One electron on the bare nuclei of C₂HF (SMILES C#CF)

The 4 nuclei of C₂HF are fixed by this idealized Z-matrix, in bohr and degrees:
C1
C2 C1 2.25
F3 C2 2.55 C1 180
H4 C1 2 C2 180
One nonrelativistic electron in ℝ³ has H = −½Δ − Σ Zᵢ/rᵢ in atomic units. We enclose the deepest levels of this ion, C₂HF²¹⁺.

Bounds are rounded outwards (lower ones down, upper ones up). Percentages come from the printed numbers.

Near a nucleus Z, the other 3 attract by Φ + U₁ + U₂ + …, where the multipole Uₗ has the angular mean square (Mₗrˡ)²/(2l+1), so M₁ is the field. Its 1s level should be near e = −Z²/2 − Φ. Distances are shown rounded, but all sums use them unrounded.
C1: Φ = 6/2.25 + 9/4.8 + 1/2 ≈ 5.042, so e ≈ −23.042. The fields, 1.2 from C2, 0.39 from F3 and 0.25 from H4, combine to M₁ = 1.33; M₂ = 0.733 and M₃ = 0.189.
C2: Φ = 6/2.25 + 9/2.55 + 1/4.25 ≈ 6.431, so e ≈ −24.431. The fields, 1.4 from F3, 1.2 from C1 and 0.055 from H4, combine to M₁ = 0.144; M₂ = 1.08 and M₃ = 0.024.
F3: Φ = 6/4.8 + 6/2.55 + 1/6.8 ≈ 3.750, so e ≈ −44.250. The fields, 0.92 from C2, 0.26 from C1 and 0.022 from H4, combine to M₁ = 1.20; M₂ = 0.419 and M₃ = 0.154.

Cutting space into disjoint balls and their exterior, with Neumann conditions, lowers every level. For a nucleus alone in a ball of radius d, the slopes of hydrogen's regular s and p solutions at Zd give floors, in units of Z²: F (d = 1.2) has its first two levels above −0.501×81 and −0.136×81; C (d = 0.9) has its first two levels above −0.504×36 and −0.183×36; H (d = 0.6) has no level under −2.557. In F3's ball the others attract by at most Σ Z/(distance − 1.2) ≈ 6/3.6 + 6/1.35 + 1/5.6, which rounds up to 6.3. The exterior's potential is harmonic, so it is lowest on some ball's surface. For each ball, here are that attraction, the floors under its first two levels, and the floor under the potential on its surface.
ball | others | first | second | surface
C1 | 7.7 | −25.9 | −14.3 | −14.4
C2 | 10.2 | −28.4 | −16.8 | −16.9
F3 | 6.3 | −46.9 | −17.4 | −13.8
H4 | 7.4 | −10.0 | – | −9.1
So at most 3 levels lie under ρ = −17.4, set by F3's second level, and the ground energy is at least −46.9, against −242 for the united atom.

With that count, Temple's lower bound lies about σ²/(−17.4 − e) under the energy of a trial function with variance σ². A plain 1s has σ² ≈ M₁²/Z² + 9M₂²/2Z⁴ + 45M₃²/Z⁶. The factor 1 + Σ Uₗ(1/(lZ²) + r/((l+1)Z)), over l ≤ L, cancels those multipoles and gains about 9M₁²/4Z⁴ + 15M₂²/2Z⁶ + 525M₃²/8Z⁸.
C1: σ² ≈ 1.33²/36 + 0.733²/288 + 0.189²/1037 ≈ 0.051, and with every remainder bounded it is at most 0.052, costing 0.052/5.64 = 0.0092. Polarizing gains 0.0031 + 8.6×10⁻⁵ + 1.4×10⁻⁶, and leaves σ² ≤ 0.0027, 0.00023, 0.00016 for L = 1, 2, 3.
C2: σ² ≈ 0.144²/36 + 1.08²/288 + 0.024²/1037 ≈ 0.0046, and with every remainder bounded it is at most 0.0049, costing 0.0049/7.03 = 0.00070. Polarizing gains 3.6×10⁻⁵ + 0.00019 + 2.3×10⁻⁸, and leaves σ² ≤ 0.0043, 4.6×10⁻⁵, 4.6×10⁻⁵ for L = 1, 2, 3.
F3: σ² ≈ 1.20²/81 + 0.419²/1458 + 0.154²/11810 ≈ 0.018, and with every remainder bounded it is at most 0.019, costing 0.019/26.9 = 0.00071. Polarizing gains 0.00049 + 2.5×10⁻⁶ + 3.6×10⁻⁸, and leaves σ² ≤ 0.00015, 4.6×10⁻⁶, 2.1×10⁻⁶ for L = 1, 2, 3.

Lehmann's method treats the 3 functions together: if (H−λ)(H−ρ) is negative on the span of m of them, m levels lie between λ and ρ. Terms between sites are bounded by Cauchy–Schwarz. This and Ritz's upper bounds take 0.2 s of interval arithmetic. The table has each level's enclosure without polarization, its widths before rounding as L grows, and the best enclosure.
level | near | L=0 | widths at L=1, 2, 3 | best | width/Φ
1 | F3 | [−44.25068, −44.24999] | 5×10⁻⁶, 2×10⁻⁷, 7×10⁻⁸ | [−44.25050111, −44.25050103] | 2×10⁻⁶%
2 | C2 | [−24.43207, −24.43137] | 0.0006, 1×10⁻⁵, 1×10⁻⁵ | [−24.43161, −24.43159] | 0.0003%
3 | C1 | [−23.0508, −23.0416] | 0.0005, 5×10⁻⁵, 3×10⁻⁵ | [−23.04488, −23.04484] | 0.0008%

The C levels spread over at least 1.38, from C2 up to C1. To more digits C1's e is in [−23.0416667, −23.0416666], so level 3 lies between 0.00317 and 0.00322 below it. The balls' −46.9 was 6.0% too low.